Thermal magnetization of the spin-½ Ising antiferromagnet in a tilted field on the chain of linked squares at T = 3

The infinite chain of linked squares has sites A, B, C and D in each cell (x). The bonds are A–B, A–C, A–D(−1), B–D, C–D and their translates, where a bare letter means cell 0. Each site has Pauli matrices X, Y, Z, and H is the sum of ZᵢZⱼ over bonds and −Xᵢ − 2 Zᵢ over sites. Bound ⟨Z₁⟩, where spin 1 is on A, in any equilibrium state at temperature T = 3 that has all of H's symmetries.

Bounds are rounded outwards (lower ones down, upper ones up), unless marked "about". Gaps come from the printed numbers.

In equilibrium no local operator a can lower the free energy, which gives the energy–entropy balance ⟨a†[H,a]⟩/T ≥ ⟨a†a⟩ ln(⟨a†a⟩/⟨aa†⟩). The right side is convex, and so at least its tangent (1 + t)⟨a†a⟩ − c⟨aa†⟩ whenever c ≥ eᵗ.

Number the nearby sites 2 = B, 3 = C, 4 = D(−1), 5 = D. Then [H, X₁] = 2iY₁Z₂ + 2iY₁Z₃ + 2iY₁Z₄ − 4iY₁ and [H, Z₁] = 2iY₁, and so on. Symmetry, with complex conjugation, reduces the averages needed below to m₁ = ⟨Z₁⟩, m₂ = ⟨X₁⟩, m₃ = ⟨Z₂⟩, m₄ = ⟨X₁Z₂⟩, m₅ = ⟨Z₁Z₂⟩, m₆ = ⟨Z₁Z₄⟩, m₇ = ⟨X₁Z₄⟩ and m₈ = ⟨X₂⟩. Each inequality is scaled to whole numbers.

For a lower bound:
a = X₁ + iY₁ − Z₁ has ⟨a†a⟩ = 3 − 2m₁ − 2m₂, ⟨aa†⟩ = 3 + 2m₁ + 2m₂ and ⟨a†[H,a]⟩ = −12 + 14m₁ + 8m₂ + 8m₃ − 4m₄ − 8m₅ − 4m₆ − 2m₇, and with t = −1/8, c = 23/26 gives −1239 + 2554m₁ + 1930m₂ + 832m₃ − 416m₄ − 832m₅ − 416m₆ − 208m₇ ≥ 0.
a = X₁ + iY₁ + Z₁ has ⟨a†a⟩ = 3 − 2m₁ + 2m₂, ⟨aa†⟩ = 3 + 2m₁ − 2m₂ and ⟨a†[H,a]⟩ = −4 + 10m₁ + 8m₃ + 4m₄ − 8m₅ − 4m₆ + 2m₇, and with t = 1/2, c = 5/3 gives −5 + 58m₁ − 38m₂ + 16m₃ + 8m₄ − 16m₅ − 8m₆ + 4m₇ ≥ 0.
The positive operator (1 − Z₃)(1 − Z₁) gives 1 − m₁ − m₃ + m₅ ≥ 0.
The positive operator (1 + Z₄)(1 + Z₁) gives 1 + 2m₁ + m₆ ≥ 0.
Added with weights 1, 50, 1603, 802, these make 916 + 5455m₁ + 30m₂ + 29m₃ − 16m₄ − 29m₅ − 14m₆ − 8m₇ ≥ 0. As no m exceeds 1 in size, m₁ ≥ −1042/5455, about −0.191.

For an upper bound:
a = X₂ + iY₂ has ⟨a†a⟩ = 2 − 2m₃, ⟨aa†⟩ = 2 + 2m₃ and ⟨a†[H,a]⟩ = −8 + 8m₁ + 8m₃ − 8m₅ + 2m₈, and with t = 1/4, c = 9/7 gives −109 + 112m₁ + 325m₃ − 112m₅ + 28m₈ ≥ 0.
a = X₁ − iY₁ has ⟨a†a⟩ = 2 + 2m₁, ⟨aa†⟩ = 2 − 2m₁ and ⟨a†[H,a]⟩ = 8 + 4m₁ + 2m₂ − 8m₃ − 8m₅ − 4m₆, and with t = 3/2, c = 9/2 gives 10 − 19m₁ + m₂ − 4m₃ − 4m₅ − 2m₆ ≥ 0.
The positive operator (1 − Z₃)(1 − Z₁) gives 1 − m₁ − m₃ + m₅ ≥ 0.
The positive operator (1 − Z₄)(1 − Z₁) gives 1 − 2m₁ + m₆ ≥ 0.
Added with weights 1, 26, 215, 52, these make 418 − 701m₁ + 26m₂ + 6m₃ − m₅ + 28m₈ ≥ 0. As no m exceeds 1 in size, m₁ ≤ 479/701, about 0.683.

Imposing this for every a on k connected sites, at 12 equally spaced t up to ±2.2, with stationarity and positive density matrices on k + 1 sites, is a semidefinite program. Gaps are relative to a 14-site cluster's uncertified 0.23.
k | shapes of k sites | unknown averages | m₁ ≥ | m₁ ≤ | gap | time
1 | 2 | 13 | −0.159 | 0.579 | 321% | 0.4 s
2 | 2 | 60 | 0.077 | 0.392 | 137% | 0.4 s
3 | 3 | 278 | 0.151 | 0.317 | 72% | 10 s

At k = 3, the range is [−0.980, 0.778] without the balance inequalities, [0.068, 0.407] with only the negative t, [0.123, 0.334] with only the positive t, and [0.144, 0.325] with four t up to ±1.8. Leaving out stationarity gives [0.121, 0.351]. At other temperatures, with the t spaced to suit, it is [0.120, 0.137] at T = 12, [0.167, 0.225] at T = 6, [0.086, 0.358] at T = 3/2 and [0.074, 0.299] at T = 3/4.